Bounds on the magnetization curve of the spin-1/2 Heisenberg antiferromagnet on a modulated square lattice, J = (1, 1/2, 3/4, 1)

Spins 1/2 sit on an infinite square lattice with a periodic pattern of couplings. Its 2D cell has four sites (A1, A2, B1, B2), and B2(−1,0) is B2 shifted by (−1,0) cells. Each cell's eight bonds form four symmetry classes:
class 1, J₁ = 1: A1–A2 (making dimers)
class 2, J₂ = 1/2: B1–B2, B1–B2(−1,0) (making chains)
class 3, J₃ = 3/4: A1–A2(−1,0) (making dimers)
class 4, J₄ = 1: A1–B1, A1–B2(−1,−1), A2–B1(0,−1), A2–B2 (making chains)
H = Σ J Sᵢ·Sⱼ − h Σ Sᶻᵢ counts each bond once, with ħ = 1. Bound the ground-state energy per site e at every h ≥ 0, and the field h* at which all spins become polarized.

Decimal bounds and ranges are rounded outwards (lower ends down, upper ends up). Gaps and the trial energy's size come from the rounded bounds.

Let c₁, c₂, c₃, c₄ be the mean of ⟨S·S⟩ over each class, and m that of ⟨Sᶻ⟩, which by site letter is m = (1/2)m(A) + (1/2)m(B). Then e = (1/4)c₁ + (1/4)c₂ + (3/16)c₃ + c₄ − hm. A piece with total spin T has Tᶻ ≤ T, so any rising line under its levels, plotted against T, is an operator inequality in Tᶻ. Averaged over the piece's symmetry copies, it holds for these means in any state. S₁, S₂, … are a piece's spins as listed, and a sum of spins shares its letter with its quantum number.

The bond A1–A2 has levels −3/4, 1/4 at T = 0, 1, so c₁ ≥ max[−3/4, 2m(A) − 3/4].
The bond B1–B2 likewise gives c₂ ≥ max[−3/4, 2m(B) − 3/4].
The bond A1–A2(−1,0) likewise gives c₃ ≥ max[−3/4, 2m(A) − 3/4].
The bond A1–B1 likewise gives c₄ ≥ max[−3/4, m(A) + m(B) − 3/4].
(a) On the four-arm star {A1, A2, B1, A2(−1,0), B2(−1,−1)}, K = S₂+S₃+S₄+S₅ and T = S₁+K give S₁·K = (1/2)T(T+1) − (1/2)K(K+1) − 3/8. Its lowest level for each T is −1, −3/2, 1 at T = 1/2, 3/2, 5/2, and Tᶻ averages to 3m(A) + 2m(B). So
  c₁ + c₃ + 2c₄ ≥ max[−3/2, (15/2)m(A) + 5m(B) − 21/4].
(b) The four-arm star {B1, A1, B2, A2(0,1), B2(−1,0)} has the levels of (a), and Tᶻ averages to 2m(A) + 3m(B). So
  2c₂ + 2c₄ ≥ max[−3/2, 5m(A) + (15/2)m(B) − 21/4].
(c) On the two-arm star {A1, B1, B2(−1,−1)}, K = S₂+S₃ and T = S₁+K give S₁·K = (1/2)T(T+1) − (1/2)K(K+1) − 3/8. Its lowest level for each T is −1, 1/2 at T = 1/2, 3/2, and Tᶻ averages to m(A) + 2m(B). So
  2c₄ ≥ max[−1, (3/2)m(A) + 3m(B) − 7/4].
(d) On the square {A1, B2, A2, B1} (opposite corners first), K = S₁+S₂, L = S₃+S₄ and T = K+L give K·L = (1/2)T(T+1) − (1/2)L(L+1) − (1/2)K(K+1). Its lowest level for each T is −2, −1, 1 at T = 0, 1, 2, and Tᶻ averages to 2m(A) + 2m(B). So
  c₁ + c₂ + 2c₄ ≥ max[−2, 2m(A) + 2m(B) − 2, 4m(A) + 4m(B) − 3].

Minimizing e under these, with c₁ ≤ 1/4, c₂ ≤ 1/4, c₃ ≤ 1/4, c₄ ≤ 1/4, |m(A)| ≤ 1/2 and |m(B)| ≤ 1/2, gives a broken line:
h | optimal c₁, c₂, c₃, c₄ | optimal m(A), m(B) | e ≥
0 to 1/4 | −3/4, −1/4, 1/4, −1/2 | −1/4, 1/4 | −45/64
1/4 to 7/8 | −1/4, −1/4, −1/4, −1/2 | 0, 1/4 | −43/64 − (1/8)h
7/8 to 2 | −1/6, −1/3, −1/2, −5/12 | 1/8, 5/24 | −61/96 − (1/6)h
2 to 5/2 | −3/8, −1/8, −1/2, −5/16 | 1/8, 5/16 | −17/32 − (7/32)h
5/2 to 7/2 | −5/12, −1/12, −5/12, −1/4 | 1/6, 1/3 | −29/64 − (1/4)h
above 7/2 | 1/4, 1/4, 1/4, 1/4 | 1/2, 1/2 | 27/64 − (1/2)h
As e is concave in h, and its slope is at least −1/2, only the corners need proof, each by a positive combination of the inequalities. For example:
  h = 0: e = (1/16)(−c₃) + (1/4)(c₁ + c₃ + 2c₄) + (1/4)(c₂ + c₄) + (1/4)c₄ ≥ −1/64 − 3/8 − 3/16 − 1/8 = −45/64
  h = 2: e = (3/32)(c₂ − 2m(B)) + (3/32)(c₃ − 2m(A)) + (1/2)(c₄ − m(A) − m(B)) + (3/32)(c₁ + c₃ + 2c₄) + (5/32)(c₁ + c₂ + 2c₄ − 2m(A) − 2m(B)) ≥ −9/128 − 9/128 − 3/8 − 9/64 − 5/16 = −31/32
  h = 7/2: e = (1/4)(c₁ − 2m(A)) + (1/4)(c₂ − 2m(B)) + (3/16)(c₃ − 2m(A)) + (1/2)(c₄ − m(A) − m(B)) + (1/8)(4c₄ − 3m(A) − 6m(B)) ≥ −3/16 − 3/16 − 9/64 − 3/8 − 7/16 = −85/64

Trial states give upper bounds. In the cone state the spins have azimuth 0° at A1, 180° at A2, 180° at B1, 0° at B2, advancing by 0° and 180° per cell along the axes, and one polar angle θ. So e ≤ −(27/64) sin²θ + (27/64) cos²θ − (1/2)h cos θ, which is least at cos θ = (8/27)h, up to 1.
State 1 has all spins up: c₁ = 1/4, c₂ = 1/4, c₃ = 1/4, c₄ = 1/4 and m = 1/2, so e ≤ 27/64 − (1/2)h.

The pieces are added one at a time below. Gaps are relative to 0.421, the size of the trial energy at h = 0. The last column is what the inequalities allow once e is at most the trial energy, before that is rounded.
h | e ≥ from bonds | with (a) | with (b) | with (c) | with (d) | e ≤ | gap | m over its saturated value
0 | −1.266 | −0.954 | −0.766 | −0.704 | −0.704 | −0.421 (cone) | 67% | ≤ 0.52
0.5 | −1.266 | −0.954 | −0.766 | −0.766 | −0.735 | −0.440 (cone) | 70% | ≤ 0.60
1 | −1.266 | −0.954 | −0.829 | −0.829 | −0.803 | −0.495 (cone) | 73% | ≤ 0.67
1.5 | −1.266 | −0.985 | −0.915 | −0.915 | −0.886 | −0.588 (cone) | 71% | ≤ 0.74
2 | −1.266 | −1.047 | −1.008 | −1.008 | −0.969 | −0.718 (cone) | 60% | 0.01 to 0.82
2.5 | −1.266 | −1.110 | −1.102 | −1.102 | −1.079 | −0.884 (cone) | 46% | 0.16 to 0.89
3 | −1.266 | −1.235 | −1.235 | −1.213 | −1.204 | −1.088 (cone) | 28% | 0.28 to 0.96

Above h = 7/2 the lower bound equals the polarized state's energy, so h* ≤ 7/2. The cone is lower than that state up to h = 27/8. Small tilts εu, with u = −3, 3, 2, −2 on A1, A2, B1, B2 and reversed with each step along the second axis, do better. As Σ(uᵢ − uⱼ)² is 36, 32, 36 and 100 by class, they change a cell's energy by ε²/2 times hΣSᵢuᵢ² − ΣJSᵢSⱼ(uᵢ − uⱼ)² = 13h − 179/4, which is negative for h < 179/52. So 3.442 ≤ h* ≤ 3.500.